Weighted Anderson clusters for the spin-(3/2, 1) Heisenberg sawtooth chain

Each cell n ∈ ℤ has spins aₙ and bₙ of lengths 3/2 and 1 (ħ = 1), and

H = Σₙ [aₙ·bₙ + bₙ·aₙ₊₁ + 1.5 aₙ·aₙ₊₁].

Bound the ground-state energy per cell, e, by sharing each coupling among its copies in a finite cluster, equally and then optimally.

Gaps come from the printed, rounded bounds.

If the translates of K add up to H, then e is at least K's lowest level. All bounds are verified and rounded outwards. On the consecutive sites a₁, b₁, a₂, equal shares give

K = a₁·b₁ + b₁·a₂ + (3/2) a₁·a₂.

The sectors of K begin at −6.125 for total spin 0 (1 multiplet), −5.625 for 1 (3), −3.125 for 2 (3), 0.875 for 3 (2) and 6.375 for 4 (1). So e ≥ −6.125.

On the consecutive sites a₁, b₁, a₂, b₂ (written a₁…b₂), equal shares give

K = (1/2) (a₁·b₁ + a₂·b₂) + b₁·a₂ + (3/2) a₁·a₂.

The lowest sectors of K begin at −5.625 for total spin 0 (3 multiplets), −6.209 for 1 (7), −6.703 for 2 (8) and −3.656 for 3 (6). So e ≥ −6.703.

The lowest multiplet has ⟨a₁·b₁⟩ = 1.44 and ⟨a₂·b₂⟩ = −1.43. To first order, moving part of a positive coupling to a copy with a higher mean raises the level. Optimizing and rounding gives

K = 0.8 a₁·b₁ + 0.2 a₂·b₂ + b₁·a₂ + 1.5 a₁·a₂.

The lowest sectors of K begin at −5.625 for total spin 0, −6.0381 for 1, −5.919 for 2 and −3.240 for 3. So e ≥ −6.039. This cluster's −6.038 in the table below uses the shares before rounding.

Matrix-product states of bond dimension χ give e ≤ −4.487 (χ = 2), −4.698 (χ = 4), −4.753 (χ = 8), −4.768 (χ = 16), −4.775 (χ = 32) and −4.776 (χ = 48). For 8 of the 11 clusters tried, picked by their results, the table has the lower bound with equal shares, that level's total spin, and the bound with optimized shares. A gap is the distance to −4.776 as a fraction of |e| ≈ 4.776.

cluster | spins | states | equal shares | total spin | gap | optimized | gap | time
a₁b₁a₂ | 3 | 48 | −6.125 | 0 | 28% | −6.125 | 28% | 0.01 s
a₁…b₂ | 4 | 144 | −6.703 | 2 | 40% | −6.038 | 26% | 0.02 s
a₁…a₃ | 5 | 576 | −5.287 | ½ | 11% | −5.093 | 6.6% | 0.06 s
a₁…b₃ | 6 | 1728 | −5.849 | ½ | 22% | −5.093 | 6.6% | 0.3 s
b₁…b₄ | 7 | 5184 | −6.020 | ½ | 26% | −5.093 | 6.6% | 3 s
a₁…a₄ | 7 | 6912 | −5.163 | 1 | 8.1% | −5.003 | 4.8% | 0.4 s
a₁…b₄ | 8 | 20736 | −5.528 | 1 | 16% | −5.003 | 4.8% | 4 s
b₁…a₅ | 8 | 20736 | −5.528 | 1 | 16% | −5.003 | 4.8% | 4 s

So −5.003 ≤ e ≤ −4.776. The lower bound comes from the row b₁…a₅, whose shares are listed below. Optimized, a₁…a₃ already beats the −5.163 of seven spins with equal shares. The cluster b₁…b₄, which cuts a₁·b₁, a₁·a₂ on the left and b₄·a₅, a₄·a₅ on the right, leaves an optimized gap of 0.317, which is 1.4 times the 0.227 of a₁…a₄, which cuts b₀·a₁, a₀·a₁ on the left and a₄·b₄, a₄·a₅ on the right. On a₁…a₃ optimizing gains 0.194. With the rest kept equal, reweighting aₙ·bₙ and bₙ·aₙ₊₁ alone recovers over 99.9% of the unrounded gain; aₙ·aₙ₊₁ alone, under 0.1%.

On b₁…a₅, the rounded shares below, listed from left to right, prove e ≥ −5.003. At the optimum, some state of the lowest level gives all copies of a term one mean. The means are uncertified.

term | copies' means at equal shares | new shares | common mean at the optimum | trial state
aₙ·bₙ | −1.84, −1.90, −0.30 | 0.18, 0.55, 0.27 | −0.670 | −0.621
bₙ·aₙ₊₁ | −1.89, 1.10, 1.09, −1.06 | 0, 0.27, 0.55, 0.18 | −0.610 | −0.621
aₙ·aₙ₊₁ | −2.65, −2.50, −2.84 | 0.38, 0.74, 0.38 | −2.481 | −2.357

Periodic rings have the uncertified energies per cell −4.3958 for 3 cells (above [−5.003, −4.776]) and −4.9263 for 4 (inside).

With coupling J on aₙ·aₙ₊₁, the cluster a₁…b₂ has these rounded best shares. The upper bounds use χ ≤ 16.

J | equal-share bound | shares of aₙ·bₙ | e ≥ | e ≤
0.375 | −3.674 | 1, 0 | −3.28125 | −3.169
0.75 | −4.380 | 0.75, 0.25 | −4.022 | −3.381
2.25 | −9.245 | 1, 0 | −8.4375 | −6.662
3 | −11.885 | 1, 0 | −11.25 | −8.685